Six s and d bosons between the U(5) and SU(3) limits: the lowest L = 2 level

In the interacting boson model of a nucleus, six bosons occupy one s and five d states. With n_d the number of d bosons, d̃_m = (−1)^m d_(−m) and T_k = [d† × d̃] coupled to rank k,
H = 20 n_d − Q·Q − T₄·T₄, Q = d†s + s†d̃ − (√7/2) T₂,
in units of the quadrupole strength. Bound E, the lowest energy with angular momentum L = 2.

After allowing for any numerical error, bounds are rounded outwards (lower ones down, upper ones up), and gaps come from the printed numbers. In the pair matrices, diagonal elements are rounded down, and the others away from zero.

Q is a generator of SU(3), and Q·Q = C/2 − 3L(L + 1)/8, with the Casimir C = λ² + μ² + λμ + 3λ + 3μ. Also T₄·T₄ = 18n_d(n_d + 5)/35 − [3τ(τ + 3) + L(L + 1)]/14, with τ the d bosons' seniority. So at L = 2, H = f − 0.5 C, with f = (122/7) n_d − (18/35) n_d² + (3/14) τ(τ + 3) + 75/28, and E is at least the sum of the parts' minima. This L allows τ = 1, 2, 4, 5 with n_d = τ, τ + 2, …, and f is least at n_d = 1, τ = 1. With C ≤ 12·15 (at λ = 12, μ = 0), E ≥ 20.45 − 90 ≥ −69.55.

H is also a sum over 15 pairs, once one-body terms are shared among 5 partners. On the pair states (s², d²) of spin 0, (sd, d²) of spin 2 and d² of spin 4, the pair Hamiltonian, rounded so that its lowest eigenvalues can only fall, is [−2, −4.4722; −4.4722, −0.92], [0.09, 3.7417; 3.7417, 5.9014] and 5.1514, with lowest eigenvalues ≥ −5.9647, −1.7418 and 5.1514. So E ≥ 15·(−5.9647) ≥ −89.48. Fixing ⟨L·L⟩ = 6 gives −51.78. That optimum is no state, since its unrounded moments give ⟨|d†s − s†d̃|²⟩ ≈ −16 and ⟨T₃·T₃⟩ ≈ −2.3.

Squares of one-body operators can't be negative, so they can be subtracted from H first, as can any multiple of L·L − 6, which vanishes in this sector. The best choice, rounded, is O₁†·O₁ + 0.769 (L·L − 6), with O₁ = −0.4 d†s + 0.89 s†d̃ + 0.18 (√7/2) T₂. The pair matrices become [−2.0124, −2.8801; −2.8801, 6.317], [−1.8071, 3.5767; 3.5767, 8.6622] and −2.9105, with lowest eigenvalues ≥ −2.9113, −2.9124 and −2.9105. So E ≥ 15·(−2.9124) ≥ −43.69. Unrounded, the bound is −43.68. Reoptimized, it falls to −47.52 without the squares of rank 2, while any other one kind can be left out to these digits.

The lowest L = 2 states of the three symmetry limits, and diagonalization (41 states), give upper bounds. The relaxations' moments are uncertified.
source | bound on E | ⟨n_d⟩ | ⟨n_d²⟩ | ⟨Q·Q⟩ | ⟨T₄·T₄⟩
U(5) vibrator | ≤ −19.54 | 1.00 | 1.00 | 37.75 | 1.80
O(6) γ-soft rotor | ≤ −24.74 | 2.43 | 7.43 | 64.54 | 8.78
SU(3) rotor | ≤ −28.32 | 3.73 | 15.38 | 87.75 | 15.12
diagonalization | ≤ −39.09 | 2.21 | 6.33 | 76.08 | 7.20
with squares (30 ms) | ≥ −43.68 | 1.73 | 6.21 | 71.68 | 6.56
pairs and L·L (20 ms) | ≥ −51.78 | 1.60 | 9.58 | 74.38 | 9.33
So −43.68 ≤ E ≤ −39.09, with the lower bound from the unrounded squares, which aren't printed. Relative to the quadrupole energy 76.08, the gaps are 40% for the separate Casimirs, 17% for pairs with ⟨L·L⟩ fixed and 6.0% with squares. Those last two fix only the mean of L·L, and mixing 1/26 of the true L = 12 level into the L = 0 one meets that at the energy (1/26)·77.27 + (25/26)·(−46.89) ≈ −42.11, which no positivity condition could exclude.

Two lower bounds and the upper bound, for even L up to 8:
L | Casimirs | with squares | E ≤
0 | −90.00 | −48.28 | −46.89
2 | −69.55 | −43.68 | −39.09
4 | −46.13 | −32.87 | −25.39
6 | −19.74 | −15.78 | −6.42
8 | 9.62 | 7.62 | 17.27
E(2) − E(0) lies between 3.21 and 9.19, and the ratio [E(4) − E(0)]/[E(2) − E(0)] between 1.67 and 6.70.